Four electrons on a sphere around a monopole

Four electrons move on a continuous sphere of radius R = 0.2 bohr, pierced evenly by four flux quanta (all Landau levels, no Zeeman term). In units of R and ħ²/mR², and with kinetic momenta π, H = Σ½πᵢ² + ΣV over six pairs, with V = 0.2/r along the chord r. E is the lowest level with S = 1, L = 4.

Bounds are rounded outwards (lower ones down, upper ones up). Gaps come from the printed numbers.

Shells l = 2, 3, 4, 5, … have energies 1, 4, 8, 13, … This symmetry first occurs in the configuration (2)⁴, and has 1, 8, 14, 8, 13, 33, 11, … multiplets at kinetic energies 4, 7, 10, 11, 13, 14, 16, … So r ≤ 2 gives E ≥ 4 + 6 × 0.1 = 4.6.

In Legendre polynomials 1/r = ΣPₖ and r = 4/3 − (4/5)P₁ − (4/21)P₂ − (4/45)P₃ − (4/77)P₄ − … By exchange symmetry and angular momentum J, that state and the first of some other symmetries have these numbers of pairs.
pair | J | ⟨1/r⟩ = ⟨P₀⟩ + ⟨P₁⟩ + … | ⟨r⟩ | S = 1, L = 4 | S = 1, L = 5 | S = 0, L = 3 | S = 2, L = 2
(2)², antisymmetric | 1 | 1 − 5/9 + 1/7 + 0 − 1/189 = 110/189 | 520/297 | 11/10 | 3/5 | 3/2 | 9/5
(2)², antisymmetric | 3 | 1 + 0 − 8/49 − 5/196 − 1/1764 = 715/882 | 2210/1617 | 29/10 | 17/5 | 3/2 | 21/5
(2)², symmetric | 2 | 1 − 1/3 − 3/49 + 2/49 + 1/441 = 286/441 | 2600/1617 | 9/14 | 2/7 | 3/2 | 0
(2)², symmetric | 4 | 1 + 4/9 + 4/49 + 1/196 + 1/15876 ≈ 1.5312 | 0.96177 | 19/14 | 12/7 | 3/2 | 0
For S = 1, L = 4, first order is 4 + 0.2 × (0.6402 + 2.3509 + 0.4169 + 2.0781), so E ≤ 5.098. Bazley's V ≥ Π(ΠV⁻¹Π)⁻¹Π, with Π projecting on this configuration, puts 1/⟨r⟩ for ⟨1/r⟩, giving 4 + 0.2 × (0.6283 + 2.1219 + 0.3998 + 1.4111) ≈ 4.912. The untouched levels start at 7, so E ≥ 4.912.

Projecting V + c on all products under a kinetic cut leaves the others above cut − 6c. For example 1/(V + 3.1) ≈ 0.304 − 0.0157P₁ − 0.0138P₂ − 0.0124P₃ − … Against Rayleigh–Ritz there, relative to the Coulomb shift 1.08:
cut | multiplets | c | lower | upper | gap | time
10 | 9 | 0.8 | 5.031 | 5.089 | 5.4% | 30 ms
14 | 44 | 1.4 | 5.049 | 5.085 | 3.3% | 0.10 s
19 | 146 | 2.3 | 5.059 | 5.083 | 2.2% | 0.46 s
24 | 323 | 3.1 | 5.064 | 5.083 | 1.8% | 1.7 s
At the last cut c = 0 would give 5.036. Altogether 5.064 ≤ E ≤ 5.083. In the trial state's main configurations, the projected (and trial) state has weight 0.997 (0.996) in (2)⁴ and 0.002 (0.003) in (2)³(3), and its pairs average P₁ ≈ −0.051 (−0.052), P₂ ≈ −0.046 (−0.047) and P₃ ≈ −0.009 (−0.010).

The same method encloses those other symmetries' lowest levels.
symmetry | first in | first order | lowest level | against E
S = 1, L = 5 | (2)⁴ | 4 + 0.2 × (0.3492 + 2.7562 + 0.1853 + 2.6249) ≈ 5.183 | [5.138, 5.165] | 0.055 to 0.101 above
S = 0, L = 3 | (2)⁴ | 4 + 0.2 × (0.8730 + 1.2160 + 0.9728 + 2.2968) ≈ 5.072 | [5.034, 5.058] | 0.006 to 0.049 below
S = 2, L = 2 | (2)⁴ | 4 + 0.2 × (1.0476 + 3.4048) ≈ 4.890 | [4.88775, 4.88842] | 0.17558 to 0.19525 below